The low levels of HeH₈⁹⁺ as a capped square prism

Nuclei 1–4 (charge 1) are at height z = 0.5, 0.7 from the z axis, at azimuths 0°, 90°, 180° and 270°; nuclei 5–8 (charge 1) are at height z = −0.5, 0.7 from the z axis, at azimuths 0°, 90°, 180° and 270°; nucleus 9 (charge 2) is at (0,0,1.1). They are held fixed. An electron in ℝ³, at distances r₁, …, r₉ from them, has H = −½Δ − 1/r₁ − … − 1/r₈ − 2/r₉ in atomic units. Which levels lie below −4.06125, and in what order?

Bounds are rounded outwards (lower ones down, upper ones up). Gaps come from the printed bounds.

The point group C₄v makes the sites within {1–4} and {5–8} equivalent. Its 5 symmetry sectors are named here by a function that belongs to each, about the centroid, (s) being the invariant one and φ the azimuth; (x,y) is 2-fold. The second level of (s) is called 2(s). One s orbital on each of the 9 sites spans 3×(s), 2×(x,y) and 2×(x²−y²), and the 27 p orbitals span 5×(s), 7×(x,y), 2×(xy), 4×(x²−y²) and 2×(sin 4φ).

The table gives the distances Rᵢⱼ and, from their unrounded values, the potential of the other charges Zⱼ and ⟨H⟩ (rounded up) in each nucleus's own 1s orbital.
site | to 1–4 | to 5–8 | to 9 | Σ Zⱼ/Rᵢⱼ | 1s energy
1 | 0.990 (×2), 1.4 | 1, 1.41 (×2), 1.72 | 0.922 | 7.91 | −6.56
5 | 1, 1.41 (×2), 1.72 | 0.990 (×2), 1.4 | 1.75 | 6.88 | −6.10
9 | 0.922 (×4) | 1.75 (×4) | – | 6.63 | −8.31

By Birman–Schwinger, the levels below −(2.85)²/2 are as many as the eigenvalues above 2.85 of Σ ZᵢPᵢₙ/n, where Zᵢ is site i's charge and Pᵢₙ projects on its shell n of Sturmians (hydrogen orbitals with exponent 2.85) in the inner product of −½Δ + 4.06125. Past shell N, replacing 1/n by 0 can only lower that count, and by 1/(N+1) only raise it. The larger count is finite once 10/(N+1) < 2.85, from N = 3 on. Interval arithmetic gives these numbers of levels in each sector, and of states in all:
N | (s) | (x,y) | (xy) | (x²−y²) | others | states | time
2 | ≥1 | ≥0 | ≥0 | ≥0 | ≥0 | ≥1 | 20 ms
3 | 2–6 | 1–4 | 0–2 | 0–2 | 0 | 4–18 | 60 ms
4 | 3–4 | 1–2 | 0–1 | 0–1 | 0 | 5–10 | 70 ms
6 | 4 | 2 | 1 | 1 | 0 | 10 | 0.1 s
So exactly 10 states, not counting spin, lie below −4.06125.

Moving the exponent from 2.85 until a count changes encloses each level E.
level | N=4 (0.3 s) | N=6 (0.4 s) | N=10 (3.6 s) | functions | last gap/(−E)
1(s) | [−9.48, −8.98] | [−9.381, −9.292] | [−9.357, −9.336] | 519 | 0.2%
2(s) | [−7.68, −6.75] | [−7.52, −7.36] | [−7.478, −7.448] | 519 | 0.4%
3(s) | [−5.73, −4.28] | [−5.43, −5.18] | [−5.367, −5.327] | 519 | 0.8%
4(s) | [−4.88, −3.90] | [−4.770, −4.672] | [−4.750, −4.738] | 519 | 0.3%
1(x,y) | [−6.81, −6.25] | [−6.744, −6.685] | [−6.7312, −6.7222] | 865 | 0.1%
2(x,y) | [−5.13, −3.81] | [−4.98, −4.84] | [−4.951, −4.937] | 865 | 0.3%
1(xy) | [−4.40, −3.52] | [−4.326, −4.274] | [−4.3204, −4.3184] | 376 | 0.05%
1(x²−y²) | [−4.91, −3.74] | [−4.76, −4.63] | [−4.733, −4.718] | 486 | 0.3%
Of 21 pairs of levels in different sectors, these columns order 11, 20 and 21. N = 10 proves 1(s) < 2(s) < 1(x,y) < 3(s) < 2(x,y) < 4(s) < 1(x²−y²) < 1(xy).

The first excitation, to 2(s), costs between 1.85 and 1.91.

With all lengths times 2, N = 10 gives 1(s) in [−5.56, −5.42], 2(s) in [−4.720, −4.648], 1(x,y) in [−4.279, −4.261], 3(s) in [−4.035, −3.961], 2(x,y) in [−3.615, −3.587], 4(s) in [−3.292, −3.276], 1(x²−y²) in [−3.588, −3.554] and 1(xy) in [−3.1230, −3.1192]. So on the way 4(s) crosses 1(x²−y²).